Four spin-polarized fermions on Haldane's sphere at 2l = 9 with dipolar repulsion

N = 4 spin-polarized fermions share the 10 orbitals of one Landau level on a sphere, a finite shell with l = 9/2. That is the value 2l = 2 N + 1 of the anti-Pfaffian ν = 1/2 state. With n_m the number of pairs of angular momentum 2l − m (m odd), and Haldane's pseudopotentials V_m as coefficients,
H = 2.8726 n₁ + 0.4296 n₃ + 0.2305 n₅ + 0.1719 n₇ + 0.1541 n₉.
These are the rounded values for 10/r³ in the n = 0 Landau level, with r the chord in magnetic lengths ℓ and radius √(9/2). There is no neutralizing background. Bound the ground-state energy E.

Bounds are rounded outwards (lower ones down, upper ones up), and the certificate's constant down. Gaps come from the printed numbers.

The 5 numbers n_m ≥ 0 sum to 6. Spread evenly over the pair states they give 7.668, the mean energy of all 210 states. The occupations 1000011100 of the L_z orbitals give E ≤ 4.707. An unrestricted determinant (60 ms) gives E ≤ 4.108. The best vector in 18 occupation states (10 ms) gives E ≤ 2.147. Gaps to the best upper bound are given as shares of the 5.521 gained below that mean.

Minimizing ⟨H⟩ over mean n_m, under conditions that every state obeys, bounds E from below. The rank-k density multipole has the square G_k = 4 + 2 Σ R_k(m) n_m ≥ 0, where the 6j symbol in R_k(m) = 10(−1)^m{9/2 9/2 9−m; 9/2 9/2 k} makes it a polynomial in x = (9 − m)(10 − m)/49.5 − 1: R₁ = x, R₂ = (99 x² + 2 x − 33)/64.
With G₁ alone, the minimum 2.088 has n₃ = 39/11 and n₅ = 27/11, where R₁ ≈ −0.152, −0.596 and G₁ = 0. Dually, with rounded multipliers, every V_m ≥ 0.4974 + 0.4480 R₁, and Σ R_k n_m ≥ −2, so E ≥ 6·0.4974 − 2·0.4480 ≥ 2.088.
Each row gives the bound, and the multipole that its minimum violates most, both from unrounded n_m.
conditions | E ≥ | gap | worst multipole | time
G_k, k ≤ 1 | 2.088 | 1.1% | all ≥ 0 | <1 ms

A rounded certificate for the full linear program subtracts
0.224 G₁
from H, leaving the constant −0.8960 and pair energies ≥ 0.4974. So E ≥ 6·0.4974 − 0.8960 ≥ 2.088. The best trial state's excess of 0.059 over that sits, by unrounded values, in n₇ (55%) and n₉ (42%), with the other 3% in smaller terms.

For cubic O, O†O + OO† has no three-body part, so it constrains the n_m too. Its positivity for O = a†a†a† (T1: 9 blocks up to 2×2, 20 ms) gives 2.112 (gap 0.63%). Adding O = a†a†a (T2: 13 blocks up to 5×5, 50 ms) gives 2.133 (gap 0.25%). In all, 2.133 ≤ E ≤ 2.147, with the lower bound from the run with T2, whose own certificate isn't printed.

The mean n_m at each optimum, and the structure factor from all the unrounded n_m (uncertified):
m | x | spread evenly | linear program | + T1, T2 | best trial
1 | 0.45 | 2.27 | 0 | 0.00 | 0.0007
3 | −0.15 | 1.73 | 3.55 | 3.95 | 4.05
5 | −0.60 | 1.20 | 2.45 | 1.48 | 1.25
7 | −0.88 | 0.67 | 0 | 0.42 | 0.46
9 | −1.00 | 0.13 | 0 | 0.15 | 0.23
G_k/4 for k = 1, …, 9, linear program: 0, 0.16, 1.83, 1.18, 0.81, 0.72, 0.17, 0.31, 0.83.
+ T1, T2: 0.00, 0.27, 1.52, 1.53, 0.76, 0.42, 0.27, 0.54, 0.70.
Best trial: 0.00, 0.29, 1.43, 1.64, 0.72, 0.38, 0.25, 0.63, 0.66.

Adding ⟨H⟩ ≤ 2.147 and extremizing each quantity proves that every ground state has ⟨n₁⟩ ≤ 0.01, 3.91 ≤ ⟨n₃⟩ ≤ 4.08, 6.02 ≤ ⟨G₄⟩ ≤ 6.64 and G₁ ≤ 0.0391. As L(L + 1) = 24.75 G₁, its angular momentum is L = 0, out of a possible 12.